At which order in the interaction does each density-matrix bound fail? 1,2,4-trioxolane (C₂H₄O₃) with C1–H2 and C2–H3 at 1.6 Å, (8e, 8o)

The model geometry is C2, with these bond lengths in Å: C1–O1, C2–O1 1.41; C1–O3, C2–O2 1.40; O2–O3 1.42; C1–H1, C2–H4 1.09; C1–H2, C2–H3 1.10. Angles: C2–O1–C1 105°, O3–C1–O1 106°, H1–C1–O1 111°, H2–C1–O1 109°. Dihedrals: H1–C1–O1–C2 −130°, H2–C1–O1–C2 107°, C2–O1–C1–O3 about −14°. From there C1–H2 and C2–H3 are set to 1.6 Å, the pieces moving rigidly. H is the Coulomb Hamiltonian of 8 electrons in the 8 active orbitals of a ¹A CASSCF/6-31G solution, with 16 inner orbitals (9 a, 7 b) kept full. The orbitals listed are the canonical Hartree–Fock orbitals of this H. This finite model is defined by its integrals in double precision, and its lower bounds say nothing about the continuum.

Orbitals (C2 labels; main atomic weights):
1 (a): σ(C1–H1, C2–H4); H1/H4 1s 37%, C 2p 32%, C 2s 26%
2 (b): σ(C1–H1, C2–H4); C 2p 38%, H1/H4 1s 37%
3 (a): σ(C1–H2, C2–H3); C 2p 48%, H2/H3 1s 43%
4 (b): σ(C1–H2, C2–H3); H2/H3 1s 48%, C 2p 40%
5 (a): σ*(C1–H2, C2–H3); H2/H3 1s 53%, C 2p 31%
6 (b): σ*(C1–H2, C2–H3); H2/H3 1s 48%, C 2p 33%
7 (a): σ*(C1–H1, C2–H4); H1/H4 1s 56%, C 2p 27%
8 (b): σ*(C1–H1, C2–H4); H1/H4 1s 56%, C 2p 29%

The determinant Φ with occupations |22220000⟩ lies at −302.2069 hartree. E is H's lowest singlet eigenvalue, in millihartree (mEh) from there, and −E will be called the correlation energy. Now let F be Φ's Fock operator and H(λ) = F + λ(H − F), with integrals again in double precision. E(λ) is its lowest singlet eigenvalue minus ⟨Φ|H(λ)|Φ⟩. How do the lower bounds on E(λ)/λ² depend on λ?

Energy bounds are rounded outwards (lower ones down, upper ones up). The gaps and percentages that follow come from the printed numbers, and are rounded up where marked ≤.

⟨H⟩ is linear in the one- and two-electron density matrices (the moments), so its minimum under conditions that every state obeys is a lower bound, here certified in interval arithmetic. The minimizing moments are called the optimum. With annihilators a, occupations n = a†a and their total N, ⟨B†B⟩ ≥ 0 for any linear combination B of monomials aa (D), a†a† (Q) or a†a (G). For aaa (T1) or a†aa (T2), the three-electron terms cancel in ⟨B†B + BB†⟩ ≥ 0. The moments are spin-invariant, and obey the sum rules ⟨X(N − 8)⟩ = ⟨XS_z⟩ = 0 for X = 1 or a†a.

The orbital energies are −763, −736, −501, −464, 226, 249, 656, 667 mEh. As λ → 0, E/λ² tends to the MP2 energy. In it, moving electrons i,j → a,b gives −c(x² + y² − xy)/Δ, with the repulsion integrals x = (i,a|j,b) and y = (i,b|j,a), the rise Δ in orbital energies, and c = 1, 2 or 4 orderings of the indices. The largest terms are:
3,4 → 5,6: (3,5|4,6) = −82 and (3,6|4,5) = −77, so −4×(82² + 77² − 82×77)/1440 = −17.6
1,2 → 7,8: (1,7|2,8) = −76 and (1,8|2,7) = −73, so −4×(76² + 73² − 76×73)/2822 = −7.9
4,4 → 6,6: (4,6|4,6) = 82, so −82²/1426 = −4.7
3,3 → 5,5: (3,5|3,5) = 82, so −82²/1454 = −4.6
4,4 → 5,5: (4,5|4,5) = 80, so −80²/1380 = −4.6
3,3 → 6,6: (3,6|3,6) = 75, so −75²/1500 = −3.8
2,2 → 8,8: (2,8|2,8) = 77, so −77²/2806 = −2.1
From unrounded integrals, all terms add up to −70.37 (uncertified).

Bounds on E/λ², from above by the numerically exact full-CI state Ψ, with each gap as a share of that correlation energy. Pauli caps each spin orbital at one electron, and – was not solved. At λ = 2, the lowest state is no longer one that resembles Φ.
λ | weight of Φ | upper | D+Pauli | DQ | DG | DQG | DQG+T1 | DQG+T1+T2
1/32 | 0.99996 | −71.195 | −112347 (157702%) | −272 (282%) | −73.64 (3.4%) | −72.489 (1.8%) | −71.480 (0.40%) | –
1/16 | 0.99984 | −72.036 | −56243 (77976%) | −266.5 (270%) | −74.52 (3.4%) | −73.350 (1.8%) | −72.303 (0.37%) | –
1/8 | 0.9993 | −73.7818 | −28192 (38110%) | −257.0 (248%) | −76.34 (3.5%) | −75.140 (1.8%) | −74.015 (0.32%) | −73.7820 (≤ 0.00028%)
1/4 | 0.9970 | −77.5544 | −14170 (18171%) | −241.7 (212%) | −80.30 (3.5%) | −79.019 (1.9%) | −77.7251 (0.22%) | −77.5553 (0.0012%)
1/2 | 0.9849 | −86.4589 | −7170 (8193%) | −226.7 (162%) | −89.70 (3.7%) | −88.209 (2.0%) | −86.6233 (0.19%) | −86.4644 (0.0064%)
1 | 0.898 | −112.4943 | −3705 (3194%) | −1153 (925%) | −117.47 (4.4%) | −115.21 (2.4%) | −112.992 (0.44%) | −112.5263 (0.028%)
2 | 0.000 | −240.5052 | −2107 (776%) | −1642 (583%) | −248.98 (3.5%) | −245.60 (2.1%) | −240.941 (0.18%) | −240.5605 (0.023%)
−1/2 | 0.9931 | −59.5044 | −10379 (17342%) | −431 (624%) | −61.61 (3.5%) | −60.724 (2.0%) | −60.109 (1.0%) | −59.5054 (0.0017%)
−1 | 0.980 | −51.6427 | −5610 (10763%) | −2215 (4189%) | −53.88 (4.3%) | −53.362 (3.3%) | −52.642 (1.9%) | −51.6686 (0.050%)
seconds at λ = 1 | – | – | 0.2 | 0.2 | 0.4 | 0.4 | 0.9 | 6.9

If a gap in E goes as λᵖ, then doubling λ multiplies the gap in E/λ² by 2ᵖ⁻².
conditions | λ | p
D+Pauli | 1/32 to 1/16 | 2 + log₂(56170.964/112275.805) = 1.0
DQ | 1/32 to 1/16 | 2 + log₂(194.464/200.805) = 2.0
DG | 1/32 to 1/16 | 2 + log₂(2.484/2.445) = 2.0
DQG | 1/32 to 1/16 | 2 + log₂(1.314/1.294) = 2.0
DQG+T1 | 1/32 to 1/16 | 2 + log₂(0.267/0.285) = 1.9
DQG+T1+T2 | 1/2 to 1 | 2 + log₂(0.0320/0.0055) = 4.5
To judge by these couplings: D+Pauli fails already at first order; DQ, DG, DQG and DQG+T1 get the second-order (MP2) term wrong; DQG+T1+T2 has an error that falls much faster than λ².

An eigenvalue is the least value of a condition's mean square over B with coefficients of norm 1. These are uncertified, like the moments below (– if above −10⁻⁵).
λ | 1/8 | 1/4 | 1/2 | 1 | 2 | −1/2 | −1
G at the DQ optimum | −0.013 | −0.052 | −0.21 | −3.0 | −3.0 | −0.31 | −3.0
T1 at the DQG optimum | −0.00006 | −0.00025 | −0.0011 | −0.0054 | −0.082 | −0.00065 | −0.0021
T2 at the DQG optimum | −0.00014 | −0.00057 | −0.0023 | −0.012 | −0.13 | −0.0021 | −0.0065

At λ = 1/4, the DQ optimum violates G, for example on orbitals 5, 6 [σ*(C1–H2, C2–H3)]. Take B₁ = a†₅↑a₆↓ and B₂ = a†₆↑a₅↓.
rounded mean of | Ψ | DQ
B₁†B₁ = (1−n₅↑)n₆↓ = n₆↓ − n₅↑n₆↓ | 0.0006 | −0.0004
B₂†B₂ = n₅↓(1−n₆↑) = n₅↓ − n₅↓n₆↑ | 0.0006 | −0.0004
B₁†B₂ = a†₆↓a₅↑a†₆↑a₅↓ = −a†₆↑a†₆↓a₅↓a₅↑ | −0.0005 | −0.0018
The last column's −0.0004 for B₁ is already impossible, and the cross term makes it worse. For B = B₁ + B₂, ⟨B†B⟩ = −0.0004 − 0.0004 − 2×0.0018 = −0.0044, against 0.0002 in Ψ.

At λ = 1/4, the DQG optimum violates T1, for example on orbitals 2 [σ(C1–H1, C2–H4)], 6 [σ*(C1–H2, C2–H3)] and 7 [σ*(C1–H1, C2–H4)]. Take B₁ = a₇↑a₆↑a₂↓ and B₂ = a₇↑a₆↓a₂↑ (braces are anticommutators).
rounded mean of | Ψ | DQG
{B₁†, B₁} = n₂↓n₆↑n₇↑ + (1−n₂↓)(1−n₆↑)(1−n₇↑) = 1 − n₂↓ − n₆↑ − n₇↑ + n₂↓n₆↑ + n₂↓n₇↑ + n₆↑n₇↑ | 0.00021 | −0.00001
{B₂†, B₂} = n₂↑n₆↓n₇↑ + (1−n₂↑)(1−n₆↓)(1−n₇↑) | 0.00021 | −0.00003
{B₁†, B₂} = [n₇↑ + (1−n₇↑)]a†₂↓a†₆↑a₆↓a₂↑ = a†₂↓a†₆↑a₆↓a₂↑ | 0.00000 | 0.00007
The last column's −0.00003 for B₂ is already impossible, and the cross term makes it worse. For B = B₁ − B₂, ⟨B†B + BB†⟩ = −0.00001 − 0.00003 − 2×0.00007 = −0.00018, against 0.00042 in Ψ.

At λ = 1/4, the DQG optimum violates T2, for example on orbitals 5 [σ*(C1–H2, C2–H3)] and 7, 8 [σ*(C1–H1, C2–H4)]. For B = a†₇↓a₈↑a₅↑, {B†, B} = n₅↑(1−n₇↓)n₈↑ + (1−n₅↑)n₇↓(1−n₈↑) = n₇↓ − n₅↑n₇↓ + n₅↑n₈↑ − n₇↓n₈↑ has the mean 0.00020 in Ψ, but −0.00009 in that optimum.

At λ = 2, the DQ optimum violates G, for example on orbitals 7, 8 [σ*(C1–H1, C2–H4)]. Take B₁ = a†₈↑a₇↓ and B₂ = a†₇↑a₈↓.
rounded mean of | Ψ | DQ
B₁†B₁ = n₇↓(1−n₈↑) = n₇↓ − n₇↓n₈↑ | 0.077 | −0.237
B₂†B₂ = (1−n₇↑)n₈↓ = n₈↓ − n₇↑n₈↓ | 0.074 | −0.237
B₁†B₂ = a†₇↓a₈↑a†₇↑a₈↓ = −a†₇↑a†₇↓a₈↓a₈↑ | −0.044 | 1.226
The last column's −0.237 for B₁ is already impossible, and the cross term makes it worse. For B = B₁ − B₂, ⟨B†B⟩ = −0.237 − 0.237 − 2×1.226 = −2.926, against 0.239 in Ψ.

At λ = −1, the DG optimum violates Q, for example on orbitals 3, 4 [σ(C1–H2, C2–H3)] and 5, 6 [σ*(C1–H2, C2–H3)]. Take B₁ = a†₆↑a†₆↓, B₂ = a†₅↑a†₅↓, B₃ = a†₄↑a†₄↓ and B₄ = a†₃↑a†₃↓.
rounded mean of | Ψ | DG
B₁†B₁ = (1−n₆↑)(1−n₆↓) = 1 − n₆↑ − n₆↓ + n₆↑n₆↓ | 0.9890 | 0.9900
B₂†B₂ = (1−n₅↑)(1−n₅↓) = 1 − n₅↑ − n₅↓ + n₅↑n₅↓ | 0.9888 | 0.9898
B₃†B₃ = (1−n₄↑)(1−n₄↓) = 1 − n₄↑ − n₄↓ + n₄↑n₄↓ | 0.0033 | 0.0052
B₄†B₄ = (1−n₃↑)(1−n₃↓) = 1 − n₃↑ − n₃↓ + n₃↑n₃↓ | 0.0029 | 0.0048
B₁†B₂ = a₆↓a₆↑a†₅↑a†₅↓ = a†₅↑a†₅↓a₆↓a₆↑ | 0.0033 | 0.0023
B₁†B₃ = a₆↓a₆↑a†₄↑a†₄↓ = a†₄↑a†₄↓a₆↓a₆↑ | 0.0401 | 0.0423
B₁†B₄ = a₆↓a₆↑a†₃↑a†₃↓ = a†₃↑a†₃↓a₆↓a₆↑ | 0.0340 | 0.0360
B₂†B₃ = a₅↓a₅↑a†₄↑a†₄↓ = a†₄↑a†₄↓a₅↓a₅↑ | 0.0385 | 0.0426
B₂†B₄ = a₅↓a₅↑a†₃↑a†₃↓ = a†₃↑a†₃↓a₅↓a₅↑ | 0.0395 | 0.0424
B₃†B₄ = a₄↓a₄↑a†₃↑a†₃↓ = a†₃↑a†₃↓a₄↓a₄↑ | 0.0030 | 0.0010
For B = B₁ + B₂ − 11B₃ − 11B₄, the last column gives ⟨B†B⟩ = 0.9900 + 0.9898 + 121×0.0052 + 121×0.0048 + 2×0.0023 − 22×0.0423 − 22×0.0360 − 22×0.0426 − 22×0.0424 + 242×0.0010 = −0.1562, against 0.1144 in Ψ.

The DQ gap is 209 times the DG gap with repulsion (λ = 1), and 967 times it with attraction (λ = −1).